Choosing N-representability conditions beyond P, Q and G: 5 electrons in 6 orbitals of the radical cation of hydrogen cyanide

CHN⁺, the radical cation of hydrogen cyanide (SMILES C#N). It lies along z. Bond lengths in Å: C–N 1.12; C–H 1.11. We keep 5 electrons in 6 localized ROHF/def2-SVP orbitals of the doublet, and freeze the other 8. Filled in the mean field: 1 = σ(C–H), 2 = πx(C–N). Half filled: 3 = πy(C–N). Empty: 4 = πx*(C–N), 5 = πy*(C–N), 6 = σ*(C–H).

H = Σ h_pq E_pq + ½ Σ (pq|rs)(E_pq E_rs − δ_qr E_ps), where E_pq = a_p†a_q + b_p†b_q, and a and b annihilate up and down electrons. Our bounds are for this finite model, defined by these rounded integrals, with h_pq = h_qp, (pq|rs) = (qp|rs) = (rs|pq) and all others zero. All energies are in millihartree.
h11 = −2994, h22 = −2752, h33 = −2750, h44 = −2379, h55 = −2389, h66 = −1956, h16 = −274, h24 = −125, h35 = −138
(11|11) = 715, (11|22) = 392, (11|33) = 385, (11|44) = 444, (11|55) = 453, (11|66) = 648, (22|22) = 566, (22|33) = 525, (22|44) = 545, (22|55) = 503, (22|66) = 350, (33|33) = 579, (33|44) = 509, (33|55) = 545, (33|66) = 344, (44|44) = 558, (44|55) = 513, (44|66) = 394, (55|55) = 556, (55|66) = 401, (66|66) = 677
(12|12) = 18, (13|13) = 16, (14|14) = 40, (15|15) = 42, (16|16) = 149, (23|23) = 23, (24|24) = 158, (25|25) = 15, (26|26) = 10, (34|34) = 16, (35|35) = 156, (36|36) = 9, (45|45) = 22, (46|46) = 20, (56|56) = 21
(11|16) = 39, (11|24) = 119, (11|35) = 116, (22|16) = 84, (22|24) = −43, (22|35) = −37, (33|16) = 83, (33|24) = −47, (33|35) = −54, (44|16) = 96, (44|24) = −17, (44|35) = −17, (55|16) = 98, (55|24) = −8, (55|35) = −6, (66|16) = −35, (66|24) = 104, (66|35) = 102
(12|14) = 25, (12|26) = 11, (12|46) = 17, (13|15) = 23, (13|36) = 10, (13|56) = 16, (14|26) = 17, (14|46) = 25, (15|36) = 17, (15|56) = 26, (16|24) = 36, (16|35) = 35, (23|25) = −2, (23|34) = −4, (23|45) = 20, (24|35) = 126, (25|34) = 16, (25|45) = 1, (26|46) = 14, (36|56) = 13

How cheaply can we bound the energy E of the lowest doublet to within 2? The variational 2-RDM (two-electron reduced density matrix) lower bound, or bootstrap, is a semidefinite program. Its unknowns are the one- and two-body moments (expectation values), and it minimizes ⟨H⟩ under conditions that the true state meets. The moments that it finds, the minimizer, need not be those of any state. They can be taken real, and averaged over spin rotations and the changes of orbitals' signs that leave H unchanged. For an open shell, averaging over rotations makes the program smaller but the bound weaker. We start with the sum rules ⟨N⟩ = 5, ⟨E_pq N⟩ = 5⟨E_pq⟩ and ⟨S²⟩ = ¾, and with ⟨O†O⟩ ≥ 0 for every O that removes two electrons (the P condition), adds two (Q) or moves one (G). At each step we try further conditions, going on to larger ones, up to a limit, if none gains much. We shortlist them by their results, and from that list keep the cheapest that meets the target, or else the cheapest that gains at least two thirds as much as the best.

For orbital 1, say, α1 = a1†a1, β1 = b1†b1, α1′ = 1 − α1, n1 = E11, m1 = 2 − n1, q1 = n1 − 1, S1 is its spin, and z1, s1 and d1 project on zero, single and double occupation. A configuration lists the number of electrons in each orbital. The upper bound comes from a trial state, here the lowest doublet eigenvector, at −9712.55. Its main configurations, with their weights rounded down, are 221000 94.9%, 201200 2.0%, 210110 1.7%, 021002 0.62%, 111101 0.15%, 120011 0.06%. Numbers are computed in floating point unless they are called proved. Proved bounds are rounded outwards. Unproved energies and gains can be off by 1 in their last digit, as we round them so that they add up. Working uses the printed numbers, an expectation value given without working uses the unrounded moments, and a 0 may be a small number rounded.

Step 1. P, Q and G give −9731.93, which leaves a gap of 19.38. We show a few of the moments, rounded, in units of 10⁻³. We mostly pick ones that differ a lot from the trial state's, or that a test below depends on.
moment | meaning | trial state | minimizer
q3 | excess electrons in πy(C–N) | −18 | 423
s3 | πy(C–N) singly occupied | 981 | 560
z1 | σ(C–H) empty | 8 | 17
m1n4 | holes in σ(C–H) times electrons in πx*(C–N) | 5 | 51
m1n5 | holes in σ(C–H) times electrons in πy*(C–N) | 5 | 54
S1·S3 | spin correlation of σ(C–H) and πy(C–N) | 0 | −11
E53² | a pair from πy(C–N) to πy*(C–N) | 0 | −173
Against the trial state, the minimizer changes the terms of H that move no electrons by +18.2. Among the others, it saves most on moving a pair from πy(C–N) to πy*(C–N) (−27.0), then two electrons from πx(C–N) and πy(C–N) to πx*(C–N) and πy*(C–N) (−14.0).

Erdahl's T1 condition is ⟨O†O + OO†⟩ ≥ 0 for any sum O of products of three annihilators. The three-body terms cancel. T2 is like T1, but for products of a creator followed by two annihilators. The negative eigenvalues of the whole T1 matrix, over spin orbitals, add up to −287 in those units, with most weight on products of the orbitals 145 (21%), 335 (8%), 224 (8%) and 146 (8%). Those of T2 add up to −941, led by 2†15 (5%), 3†15 (5%), 2†14 (4%) and 3†14 (4%).

To find the numbered tests, we scan thousands of simple inequalities at the minimizer, and pick a few that it breaks, favouring short ones with a large estimated gain. For contrast, we sometimes add one that it meets.

(1) An odd number of electrons in πx*(C–N) and πy*(C–N) leaves a net spin. With Y = 2 m1 − n4 − n5 − 2 n6 + 1 and T = S4 + S5, Y + 2Tz is odd, so its square is at least 1, and averaging over rotations gives 3Y² + 4T² ≥ 3.
⟨Y²⟩ = ⟨1 + 8 m1 − n4 − n5 + 8 z1 + 2 d4 + 2 d5 + 8 d6 − 4 m1n4 − 4 m1n5 − 8 m1n6 + 2 n4n5 + 4 n4n6 + 4 n5n6⟩ = 1000 + 8(38) − 54 − 51 + 8(17) + 2(22) + 2(21) + 8(8) − 4(51) − 4(54) − 8(42) + 2(31) + 4(10) + 4(15) = 891
⟨T²⟩ = ⟨¾ s4 + ¾ s5 + 2 S4·S5⟩ = ¾(9) + ¾(9) + 2(−4) = 5.5
⟨3Y² + 4T² − 3⟩ = 3(891) + 4(5.5) − 3000 = −305, which is impossible. The trial state gives 127. Mixing in 305/432 ≈ 71% of the trial state would repair it, so alone it can close at most that much of the gap.

(2) The spin of πy(C–N) can couple to σ(C–H) only while that holds one electron, and S1·S3 is −¾ in a singlet and ¼ in a triplet. So S1·S3 ≥ −¾ s1.
⟨¾ s1 + S1·S3⟩ = ¾(3) + (−11) = −8.75, which is impossible. The trial state gives 1.9. So alone it can close at most 8.75/10.65 ≈ 82% of the gap.

(3) The spin of σ(C–H) can't pair fully with πx(C–N) and πy(C–N) at once. They have spin j ≤ 1, and its product with a spin ½ is at least −(j + 1)/2. So S1·(S2 + S3) ≥ −s1.
⟨s1 + S1·S2 + S1·S3⟩ = 3 + (−11) + (−11) = −19, which is impossible. The trial state gives 1.4.

T2′ extends T2 by letting each of its two squares add its own single annihilators, on any of the same orbitals, to O. Braces limit O to some orbitals. Three sets in braces give the orbitals for each of O's three factors. Doublet or quartet limits O to that spin. We can ask that a few orbitals have a positive reduced density matrix, with only the electron numbers and spins that the other orbitals can complete. Its higher moments are new unknowns, shared with any other condition on those orbitals. The Brillouin conditions are ⟨[H, E_pq]⟩ = 0, which holds in any eigenstate.
A condition's cost is its number of Lagrange multipliers: one for an equation or inequality, and r(r + 1)/2 for each spin block with r rows, which makes 2034 for P, Q and G. Its least eigenvalue is that of its matrix at the current minimizer, in the moments' units, with a row for each distinct product of operators. Its gain is the rise in the bound when we add it and solve again. A density matrix has a row for each allowed state. Higher moments are chosen to make the least eigenvalue as large as possible, even where kept conditions share them.
To search for good orbitals for a type of condition, we estimate the gains of many choices, solve with up to three of the most promising, and list the best. Other candidates may just take the orbitals of a numbered test. In all we solve with 16 conditions, and list 9.
condition | cost | least eigenvalue | gain
(1) alone | 1 | – | 1.54
(2) alone | 1 | – | 0.31
density matrix of {1,3} | 15 | −3.0 | 0.36
Brillouin conditions | 15 | – | 0.00
quartet T2 on {1,2,3} | 45 | −6.5 | 0.63
T2′ on {1,3} | 81 | −6.3 | 0.31
density matrix of {1,2,3} | 104 | −0.76 | 1.20
doublet T1 on {1,3}{2,5}{3,4} | 105 | −12 | 1.43
T1 on {2,3,4,5} | 220 | −12 | 2.80
Nothing comes from the Brillouin conditions, since P, Q and G are the same in any orbitals, so that no rotation of the minimizer can lower its energy. We keep T1 on {2,3,4,5}, and the gap falls to 16.58.

Step 2.
moment | meaning | trial state | minimizer
d5 | πy*(C–N) doubly occupied | 1 | 20
s3 | πy(C–N) singly occupied | 981 | 531
m1n5 | holes in σ(C–H) times electrons in πy*(C–N) | 5 | 44
S3·S6 | spin correlation of πy(C–N) and σ*(C–H) | 0 | 4
E53² | a pair from πy(C–N) to πy*(C–N) | 0 | −179

The negative eigenvalues of T1 add up to −157, led by 145 (34%), 156 (16%), 146 (14%) and 155 (7%). Those of T2 add up to −625, led by 3†15 (6%), 2†14 (5%), 2†16 (5%) and 2†15 (4%).

(4) An odd number of electrons in σ(C–H), πx*(C–N), πy*(C–N) and σ*(C–H) leaves a net spin. With Y = m1 − n4 − n5 − n6 + 1 and T = S1 − S4 − S5 − S6, Y + 2Tz is odd, so 3Y² + 4T² ≥ 3.
⟨Y²⟩ = ⟨1 + 3 m1 − n4 − n5 − n6 + 2 z1 + 2 d4 + 2 d5 + 2 d6 − 2 m1n4 − 2 m1n5 − 2 m1n6 + 2 n4n5 + 2 n4n6 + 2 n5n6⟩ = 1000 + 3(31) − 53 − 52 − 20 + 2(14) + 2(21) + 2(20) + 2(8) − 2(44) − 2(44) − 2(40) + 2(29) + 2(15) + 2(13) = 952
⟨T²⟩ = ⟨¾ s1 + ¾ s4 + ¾ s5 + ¾ s6 − 2 S1·S4 − 2 S1·S5 − 2 S1·S6 + 2 S4·S5 + 2 S4·S6 + 2 S5·S6⟩ = ¾(2) + ¾(12) + ¾(11) + ¾(4) − 2(1) − 2(1) − 2(0) + 2(−5) + 2(−1) + 2(−1) = 3.75
⟨3Y² + 4T² − 3⟩ = 3(952) + 4(3.75) − 3000 = −129, which is impossible. The trial state gives 87. So alone it can close at most 129/216 ≈ 60% of the gap.

(5) While σ*(C–H) holds one electron, the other orbitals have spin 0 or 1, to make ½ in all. Then S6·S = ½(S² + S6² − (S − S6)²) is ¾ or −¼. So S6·S ≤ ¾ s6.
⟨S6·S⟩ = ⟨¾ s6 + S1·S6 + S2·S6 + S3·S6 + S4·S6 + S5·S6⟩ = ¾(4) + 0 + 3 + 4 + (−1) + (−1) = 8
⟨¾ s6 − S6·S⟩ = ¾(4) − 8 = −5, which is impossible. The trial state gives 2.1. So alone it can close at most 5/7.1 ≈ 70% of the gap.

(6) W = S3·S5 − 3 S2·S5 vanishes unless πy*(C–N) has an unpaired electron. If only orbital 3 has one too, W ≥ −¾, and if only 2 has, W ≥ −¾. If both have, W is −½ in the quartet and ½ ± ½√13 in the doublets. So, rounding down, W ≥ −(11/8) s5.
⟨(11/8) s5 + S3·S5 − 3 S2·S5⟩ = (11/8)(11) + (−10) − 3(7) ≈ −15.9, which is impossible. The trial state gives 17.9.

We solve with 24 conditions, and list 12. From a long list like this one we also drop some at random, but never the best of all.
condition | cost | least eigenvalue | gain
(4) alone | 1 | – | 0.81
(1) alone | 1 | – | 0.65
(5) alone | 1 | – | 0.11
(5) for every choice of orbitals | 6 | – | 0.11
(6) for every choice of orbitals | 120 | – | 0.95
T1 on {1,3,5,6} | 220 | −5.7 | 0.64
quartet T2 on {2,3,4,5} | 300 | −4.9 | 0.86
density matrices of {1,2,6}, {1,3,6} and {2,3,5} | 312 | −0.71 | 1.61
doublet T1 on {1,3}{1,3,6}{2,3,4,5} | 435 | −4.7 | 1.07
T2′ on {4,5}†{2,3,4}{2,3,5} | 744 | −8.5 | 2.83
T1 on {1,2,3,4,5} | 875 | −8.1 | 0.93
T1 on {1,6}{4,5,6}{1,2,3,4,5} | 925 | −3.9 | 2.81
We keep T2′ on {4,5}†{2,3,4}{2,3,5}, and the gap falls to 13.75.

Step 3.
moment | meaning | trial state | minimizer
n4 | electrons in πx*(C–N) | 63 | 55
q3 | excess electrons in πy(C–N) | −18 | 386
s3 | πy(C–N) singly occupied | 981 | 575
z1 | σ(C–H) empty | 8 | 14
E53² | a pair from πy(C–N) to πy*(C–N) | 0 | −135

The negative eigenvalues of T1 add up to −103, led by 145 (26%), 146 (16%), 156 (13%) and 116 (8%). Those of T2 add up to −488, led by 2†16 (6%), 1†16 (6%), 1†12 (5%) and 3†16 (5%).

(7) The spin of πx(C–N) can couple to σ(C–H) only while that holds one electron. So S1·S2 ≥ −¾ s1.
⟨¾ s1 + S1·S2⟩ = ¾(1) + (−8) = −7.25, which is impossible. The trial state gives 0.9.

(8) An orbital that is empty or doubly occupied acts as a spin ½ (Anderson's pseudospin), which adding a pair flips. W = ¼[(n1 − 1)(n3 − 1) + (E13² + E31²)] is a product of the pseudospins of σ(C–H) and πy(C–N). It is ¼ or −¾ if neither is singly occupied, and otherwise 0. So W ≤ ¼(1 − s3).
⟨¼(1 − s3) − W⟩ = ⟨¼ − ¼ q3 − ¼ s3 + ¼ m1q3 − ½ E31²⟩ = 250 − ¼(386) − ¼(575) + ¼(−14) − ½(5) = 3.75, so it holds. The trial state gives 9.5.

(9) X = m2 − n4, or 2 less the electrons in πx(C–N) and πx*(C–N), takes integer values, so X² ≥ X.
⟨X⟩ = ⟨m2 − n4⟩ = 483 − 55 = 428
⟨X²⟩ = ⟨m2 + n4 + 2 z2 + 2 d4 − 2 m2n4⟩ = 483 + 55 + 2(25) + 2(17) − 2(103) = 416
⟨½X(X − 1)⟩ = ½(416) − ½(428) = −6, which is impossible. The trial state gives 1.8.

We solve with 21 conditions, and list 12.
condition | cost | least eigenvalue | gain
(7) alone | 1 | – | 0.22
density matrix of {2,4} | 15 | −0.72 | 0.29
density matrix of {1,2} | 15 | −1.3 | 0.22
(9) for every choice of orbitals | 15 | – | 0.42
T2′ on {1,2} | 81 | −5.1 | 0.22
T1 on {1,3,5,6} | 220 | −4.7 | 0.58
doublet T1 on {1}{4,5,6}{2,3,4,5,6} | 231 | −3.3 | 0.47
quartet T2 on {1,2,3,6} | 300 | −5.7 | 0.49
T1 on {1,6}{4,5,6}{1,2,3,4,5} | 925 | −5.0 | 2.81
density matrices of {1,3,5,6} and {2,3,4,5} | 1692 | −0.32 | 9.81
quartet T2 on {1,4,5,6}†{1,3,4,5,6}{2,3,4,5,6} | 1830 | −6.2 | 1.46
all of T1 | 2695 | −5.2 | 3.65
We keep the density matrices of {1,3,5,6} and {2,3,4,5}, and the gap falls to 3.94.

Step 4. The unit is now 10⁻⁴.
moment | meaning | trial state | minimizer
q3 | excess electrons in πy(C–N) | −181 | 1689
s3 | πy(C–N) singly occupied | 9809 | 7932
S1·S2 | spin correlation of σ(C–H) and πx(C–N) | −12 | −63
S1·S4 | spin correlation of σ(C–H) and πx*(C–N) | 1 | 24
E53² | a pair from πy(C–N) to πy*(C–N) | 0 | −575
Against the trial state, the minimizer changes the terms of H that move no electrons by +5.4. Among the others, it saves most on moving a pair from πy(C–N) to πy*(C–N) (−9.0), then two electrons from σ(C–H) and πx(C–N) to πx*(C–N) and σ*(C–H) (−2.9).

The negative eigenvalues of T1 add up to −190, led by 126 (38%), 146 (20%), 116 (13%) and 144 (12%). Those of T2 add up to −1368, led by 4†26 (11%), 1†12 (9%), 2†14 (8%) and 6†16 (8%).

(10) This tests the amplitude for moving an electron from πx(C–N) to πx*(C–N) with the T2 operators u = b1†a1a2 and v = b1†a1a4, writing (u,v) for ⟨u†v + vu†⟩.
(u,u) = ⟨α1β1′α2 + α1′β1α2′⟩ = ⟨½ m1 − z1 + ⅔ S1·S2⟩ = ½(235) − 101 + ⅔(−63) = −25.5, which is already impossible
(v,v) = ⟨α1β1′α4 + α1′β1α4′⟩ = ⟨½ m1 − z1 + ⅔ S1·S4⟩ = ½(235) − 101 + ⅔(24) = 32.5
(u,v) = ⟨−a4†a2α1′ + a4†a2β1′⟩ = ⟨⅙ E42m1 − ⅓ E41E12⟩ = ⅙(41) − ⅓(−11) = 10.5
For O = 3u − v, (O,O) = 9(−25.5) + 32.5 − 6(10.5) = −260, which is impossible. The trial state gives 57.

(11) The spin of πx*(C–N) can couple to σ(C–H) only while that holds one electron. So S1·S4 ≤ ¼ s1.
⟨¼ s1 − S1·S4⟩ = ¼(34) − 24 = −15.5, which is impossible. The trial state gives 5.8.

(12) Let T = S1 + S2 + S6, the spin of σ(C–H), πx(C–N) and σ*(C–H), and X = s2 − s1 − s6. If just 2 is singly occupied, X = 1 and a spin is left over, so T² ≥ ¾. Otherwise X ≤ 0. So T² ≥ ¾X.
⟨T² − ¾X⟩ = ⟨(3/2) s1 + (3/2) s6 + 2 S1·S2 + 2 S1·S6 + 2 S2·S6⟩ = (3/2)(34) + (3/2)(44) + 2(−63) + 2(−8) + 2(25) = 25, so it holds. The trial state gives 54.

We solve with 9 conditions, and list 7.
condition | cost | least eigenvalue | gain
T2 on {1}†{1}{2,4} | 13 | −27 | 0.14
density matrix of {1,4} | 15 | −7.8 | 0.05
(11) for every choice of orbitals | 30 | – | 0.08
density matrix of {1,2,4} | 104 | −2.4 | 0.30
quartet T2 on {1,2,3,4,6} | 1275 | −37 | 0.47
doublet T1 | 2485 | −29 | 1.20
all of T1 | 2695 | −29 | 1.20
We keep doublet T1, and the gap falls to 2.74.

Step 5.
moment | meaning | trial state | minimizer
q3 | excess electrons in πy(C–N) | −181 | 1641
s3 | πy(C–N) singly occupied | 9809 | 7989
n4n6 | electrons in πx*(C–N) times electrons in σ*(C–H) | 27 | 110
S1·S4 | spin correlation of σ(C–H) and πx*(C–N) | 1 | 20
E53² | a pair from πy(C–N) to πy*(C–N) | 0 | −548

The whole T1 matrix has hardly any negative part. The negative eigenvalues of T2 add up to −431, led by 1†16 (14%), 6†16 (12%), 1†12 (10%) and 4†16 (9%).

(13) This tests the amplitude for moving a pair from πx*(C–N) to σ*(C–H) with the T2 operators u = b4†b1a6, v = a4†a1a6, w = b6†a1b4 and x = b6†b1a4.
(u,u) = ⟨β1β4′α6 + β1′β4α6′⟩ = ⟨½ n6 + ¼ m1n4 − ¼ m1n6 − ¼ n4n6 − ⅓ S1·S4 − ⅓ S1·S6 + ⅓ S4·S6⟩ = 8
(v,v) = ⟨α1α4′α6 + α1′α4α6′⟩ = ⟨½ n6 + ¼ m1n4 − ¼ m1n6 − ¼ n4n6 − ⅓ S1·S4 + ⅓ S1·S6 − ⅓ S4·S6⟩ = 11
(w,w) = ⟨α1β4β6′ + α1′β4′β6⟩ = ⟨½ n4 − ¼ m1n4 + ¼ m1n6 − ¼ n4n6 − ⅓ S1·S4 + ⅓ S1·S6 − ⅓ S4·S6⟩ = 291
(x,x) = ⟨β1α4β6′ + β1′α4′β6⟩ = ⟨½ n4 − ¼ m1n4 + ¼ m1n6 − ¼ n4n6 − ⅓ S1·S4 − ⅓ S1·S6 + ⅓ S4·S6⟩ = 289
(u,v) = ⟨a1†b4†b1a4⟩ = ⟨−⅔ S1·S4⟩ = −13
(u,w) = 0
(u,x) = ⟨−a6†b6†b4a4⟩ = ⟨−½ E64²⟩ = −37
(v,w) = ⟨a6†b6†b4a4⟩ = ⟨½ E64²⟩ = 37
(v,x) = 0
(w,x) = ⟨−a1†b4†b1a4⟩ = ⟨⅔ S1·S4⟩ = 13
For O = 8u + 7v − w + x, (O,O) = 64(8) + 49(11) + 291 + 289 + 112(−13) − 16(0) + 16(−37) − 14(37) + 14(0) − 2(13) = −961, which is impossible. The trial state gives 1280.

(14) W = S1·S2 − 2 S1·S4 vanishes unless σ(C–H) has an unpaired electron. If only orbital 2 has one too, W ≥ −¾, and if only 4 has, W ≥ −½. If both have, W is −¼ in the quartet and ¼ ± ½√7 in the doublets. So, rounding down, W ≥ −(9/8) s1.
⟨(9/8) s1 + S1·S2 − 2 S1·S4⟩ = (9/8)(38) + (−25) − 2(20) = −22.25, which is impossible. The trial state gives 16.7. So alone it can close at most 22.25/38.95 ≈ 57% of the gap.

We solve with 14 conditions, and list 12.
condition | cost | least eigenvalue | gain
(14) alone | 1 | – | 0.08
(13) with any coefficients | 10 | −8.5 | 0.05
Brillouin conditions | 15 | – | 0.00
density matrix of {1,2,4} | 104 | −1.3 | 0.16
(13) for every choice of orbitals | 120 | – | 0.05
density matrices of {1,2,4}, {1,4,5} and {1,4,6} | 312 | −1.3 | 0.27
quartet T2 on {1,2,4,5,6} | 1275 | −8.9 | 0.10
quartet T2 on {1,2,3,5}†{1,3,4,5,6}{2,3,4,5,6} | 1830 | −9.2 | 0.21
all of T1 | 2695 | 0 | 0.00
quartet T2 | 4095 | −11 | 0.28
T2′ on {1,2,4,5,6} | 10455 | −23 | 0.52
all of T2′ | 30201 | −47 | 2.26
The last addition has cut the gain of all of T1 from 1.20 to 0.00. We keep all of T2′, and the gap falls to 0.48.

These five additions cost 35342, and meet the target. Leaving out each addition in turn would lose 0.00, 0.00, 1.89, 0.00 and 2.26. So doublet T1, the costliest that the target can spare, could now be dropped, which would save 2485 and leave a gap of 0.48. For comparison, P, Q and G would leave 12.53 with all of T1 at a cost of 2695, or 2.73 with all of T2′ at a cost of 30201.

For the member of the multiplet with Sz = S, which S₊ annihilates, instead of the average over rotations, P, Q and G alone would cost 5772 and leave an energy gap of 9.69.

For the conditions that we kept, the Lagrange multipliers write H as a constant plus terms with nonnegative expectation values (a sum-of-squares certificate, too long to print). Rounding them and the trial state, checking in exact arithmetic and rounding the result outwards proves −9713.03 ≤ E ≤ −9712.54.
Evaluating the certificate in the trial state shows where the remaining gap is, rounded so as to add up: 0.03 in G, 0.28 in the density matrices of {1,3,5,6} and {2,3,4,5} and 0.17 in all of T2′. The other conditions have under 0.01 each.